Choosing moments to bound the energy of a C₁₁H₁₁ anion with one pentagon in the Pariser–Parr–Pople model

The neutral parent is C₁₁H₁₁, with the SMILES [CH2]C(=C)C1=CC(=C)C(C=C)=C1. Its 11 carbons, numbered in that order, have one π orbital each, and the 11 bonds are 1–2–3, 4–5–6–7, 8–9–10, 2–4, 4–11, 6–8 and 8–11. The Hamiltonian is H = −t Σ hᵢⱼ + U Σ nᵢ↑nᵢ↓ + Σ Vᵢⱼ(nᵢ − 1)(nⱼ − 1), where hᵢⱼ = Σσ (c†ᵢσ cⱼσ + h.c.) hops along a bond. Here t = 2.4 eV and U = 11.13 eV. The geometry is idealized as flat, with bonds of 1.4 Å, regular rings, radial bonds from the rings and 120° angles in the chains; 1–2–4–5 and 6–8–9–10 are trans. The last sum has each pair of atoms once. At r Å apart, Vᵢⱼ is the Mataga–Nishimoto form U/(1 + Ur/14.4) rounded to 0.01 eV, which at the shortest distances gives 5.35 eV at 1.40 Å, 4.05 eV at 2.265 Å and 3.87 eV at 2.425 Å.

E₀ is the lowest energy of this finite lattice model with 12 π electrons. Which of 10 families of constraints raise a lower bound on it most cheaply?

Bounds are rounded outwards (lower ones down, upper ones up), and in the table of candidates, shares between 1.5% and 2% are rounded down. Unless stated otherwise, gaps and percentages come from the printed numbers.

The Hückel levels are −5.627, −4.159, −2.936, −2.026, −1.018, 0, 0.529, 2.225, 3.094, 4.917 and 5.002 eV, so 12 free electrons close a shell below a gap of 0.529 eV, at a total of −31.53 eV. With the interaction, the best determinant found, which breaks spin symmetry with |n↑ − n↓| up to 0.77, gives E₀ ≤ −8.567 eV, and a Lanczos vector of spin 1 over 213,444 determinants gives E₀ ≤ −10.534 eV. Their difference, 1.967 eV, serves as the correlation energy.

A ground state makes the matrix ⟨A†B⟩ positive semidefinite for A, B in any list of operators, and has ⟨A†(Σnᵢ − 12)⟩ = 0, so the least ⟨H⟩ under these conditions is a lower bound. The first list has 1, cᵢσ, nᵢ, nᵢ↑nᵢ↓, cᵢ↑cᵢ↓, the spins Sᵢ and their adjoints. Averaging over spin rotations leaves 407 unknown moments, and the bound is −21.020 eV. No state has the optimal moments found. They make atom 9 empty, single and double with probabilities p₀ = 0.000, p₁ = 0.913 and p₂ = 0.087, for which Cauchy–Schwarz limits √(⟨h₈₉⟩² + ⟨h₉,₁₀⟩²) to √(8p₁)(√p₀ + √p₂) = 0.80, yet they have √(0.932² + 1.719²) = 1.96.

At atom 2 the equations of motion are
  [c₂↑, H] = −2.4c₁↑ − 2.4c₃↑ − 2.4c₄↑ + 11.13n₂↓c₂↑ + φc₂↑,
  [n₂↓c₂↑, H] = 11.13n₂↓c₂↑ + φn₂↓c₂↑ − 2.4(n₂↓c₁↑ − S⁻₂c₁↓ + c†₁↓c₂↑c₂↓) − 2.4(n₂↓c₃↑ − S⁻₂c₃↓ + c†₃↓c₂↑c₂↓) − 2.4(n₂↓c₄↑ − S⁻₂c₄↓ + c†₄↓c₂↑c₂↓),
where φ = 5.35(n₁ − 1) + 5.35(n₃ − 1) + 5.35(n₄ − 1) + 3.8(n₅ − 1) + … is the potential of the other atoms.
They suggest some of these 10 candidates, each taken together with adjoints, spin-rotated images and i ↔ j:
- Hubbard operators: nᵢ↓cᵢ↑ on the 11 atoms
- bond hops: c†ᵢσ cⱼσ′ on the 11 bonds
- bond pairs: cᵢσ cⱼσ′ on the 11 bonds
- spin-dressed electrons: Sᶻᵢcⱼ↑ + S⁻ᵢcⱼ↓ on the 11 bonds
- charge-dressed electrons: nᵢcⱼ↑ on the 11 bonds
- pair-dressed holes: c†ⱼ↓cᵢ↑cᵢ↓ on the 11 bonds
- electron triples: cᵢ↑cᵢ↓cⱼ↑ on the 11 bonds
- spin-dressed Hubbard operators: Sᶻᵢ(nⱼ↓ − ½)cⱼ↑ + S⁻ᵢ(nⱼ↑ − ½)cⱼ↓ on the 11 bonds
- two-site density matrices: ρ ⪰ 0 on the 11 bonds
- three-site density matrices: ρ ⪰ 0 on the 15 connected triples

Each round tries every candidate left. The table gives the share of the remaining gap that it closes, and in brackets the moments that it adds. Of those that close at least 2% and a third of the round's largest share, the best per added moment is kept. A row ends when its family is kept. We stop after six rounds. Figures for sets whose bounds aren't printed use unrounded values.

candidate | round 1 | round 2 | round 3 | round 4 | round 5 | round 6
Hubbard operators | 63% (165) | 55% (132)
bond hops | 70% (524) | 58% (502) | 31% (502)
bond pairs | 35% (231) | 13% (209) | 0% (209) | 6% (179) | 8% (179) | 2% (149)
spin-dressed electrons | 0% (436) | 34% (403) | 27% (601) | 38% (556)
charge-dressed electrons | 37% (436) | 17% (403) | 24% (601) | 15% (556) | 18% (891) | 20% (756)
pair-dressed holes | 40% (410) | 20% (388) | 4% (586) | 7% (556) | 15% (891) | 10% (756)
electron triples | 0.1% (287) | 1% (265) | 0% (265) | 5% (250) | 1.5% (235) | 3% (160)
spin-dressed Hubbard operators | 0% (496) | 13% (463) | 8% (601) | 7% (601) | 17% (861) | 13% (756)
two-site density matrices | 32% (33)
three-site density matrices | 60% (1098) | 42% (1065) | 32% (1020) | 31% (885) | 31% (765)

round | added | moments | largest block | seconds for the kept set | E₀ ≥ | gap/correlation energy
1 | two-site density matrices | 440 | 22 | 0.4 | −17.664 | 362%
2 | Hubbard operators | 572 | 22 | 0.6 | −13.778 | 165%
3 | bond hops | 1074 | 44 | 1.8 | −12.777 | 114%
4 | spin-dressed electrons | 1630 | 44 | 3.7 | −11.925 | 71%
5 | three-site density matrices | 2395 | 44 | 13 | −11.499 | 49%
6 | charge-dressed electrons | 3151 | 66 | 25 | −11.307 | 39%

The spin-dressed electrons work together with the two-site density matrices: they raise the bound by under 0.001 eV in round 1, but by 2.431 eV in round 2. Once the Hubbard operators are in, the gain from bond hops falls from 4.153 eV to 1.001 eV. Leaving one family out of the final set multiplies its gap by 1.00 (two-site density matrices), 1.50 (Hubbard operators), 1.63 (bond hops), 1.68 (spin-dressed electrons), 1.48 (three-site density matrices) and 1.25 (charge-dressed electrons).

Here are some uncertified moments of the optima found, beside the trial state's. Spin correlations are left out where the energy needn't fix them yet.

moment | round 1 | round 2 | round 6 | trial state
⟨n₁⟩ | 1.179 | 1.074 | 1.085 | 1.052
⟨n₂⟩ | 1.017 | 1.066 | 1.015 | 0.994
⟨n₃⟩ | 1.186 | 1.083 | 1.087 | 1.053
⟨n₄⟩ | 1.051 | 1.090 | 1.114 | 1.152
⟨n₅⟩ | 1.145 | 1.141 | 1.145 | 1.150
⟨n₁↑n₁↓⟩ | 0.199 | 0.124 | 0.144 | 0.119
⟨n₂↑n₂↓⟩ | 0.110 | 0.221 | 0.186 | 0.172
⟨n₃↑n₃↓⟩ | 0.205 | 0.131 | 0.145 | 0.120
⟨n₄↑n₄↓⟩ | 0.102 | 0.231 | 0.244 | 0.278
⟨n₅↑n₅↓⟩ | 0.172 | 0.228 | 0.239 | 0.257
⟨h₁₂⟩ | 1.245 | 1.221 | 1.137 | 1.148
⟨h₂₃⟩ | 1.244 | 1.220 | 1.138 | 1.149
⟨h₂₄⟩ | 0.917 | 0.788 | 0.803 | 0.712
⟨h₄₅⟩ | 1.125 | 1.158 | 1.146 | 1.135
⟨h₄,₁₁⟩ | 1.189 | 1.119 | 1.035 | 1.110
⟨S₁·S₂⟩ | – | – | −0.258 | −0.278
⟨S₂·S₃⟩ | – | – | −0.258 | −0.278
⟨S₂·S₄⟩ | – | – | −0.103 | −0.072
⟨S₄·S₅⟩ | – | – | −0.209 | −0.188

The mean occupations per one-electron orbital, each rounded on its own, are:

level | round 1 | round 2 | round 6 | trial state
−5.627 | 1.991 | 1.986 | 1.972 | 1.962
−4.159 | 1.979 | 1.980 | 1.947 | 1.936
−2.936 | 1.979 | 1.959 | 1.913 | 1.906
−2.026 | 1.989 | 1.935 | 1.878 | 1.883
−1.018 | 1.940 | 1.762 | 1.822 | 1.876
0.000 | 1.355 | 1.157 | 1.097 | 1.000
0.529 | 0.690 | 0.943 | 0.942 | 1.017
2.225 | 0.037 | 0.145 | 0.181 | 0.162
3.094 | 0.022 | 0.073 | 0.125 | 0.126
4.917 | 0.013 | 0.029 | 0.064 | 0.066
5.002 | 0.004 | 0.031 | 0.059 | 0.066

With the multipliers checked in interval arithmetic, the families kept give −11.307 ≤ E₀ ≤ −10.534 eV. For the plain Hubbard model on the same graph, in units of t, here is the bracket with the first list and Hubbard operators, and the share of it that one more family closes.

model | Hubbard, U = 1t | Hubbard, U = 2t | Hubbard, U = 4t
E₀ ≤ | −10.029 | −7.512 | −3.397
E₀ ≥ | −10.379 | −8.166 | −4.538
bond hops | 7% | 6% | 5%
bond pairs | 0% | 0% | 0%
spin-dressed electrons | 54% | 54% | 53%
charge-dressed electrons | 14% | 14% | 15%
pair-dressed holes | 9% | 7% | 6%
electron triples | 0% | 0% | 0%
spin-dressed Hubbard operators | 7% | 9% | 10%
two-site density matrices | 3% | 2% | 5%
three-site density matrices | 40% | 41% | 43%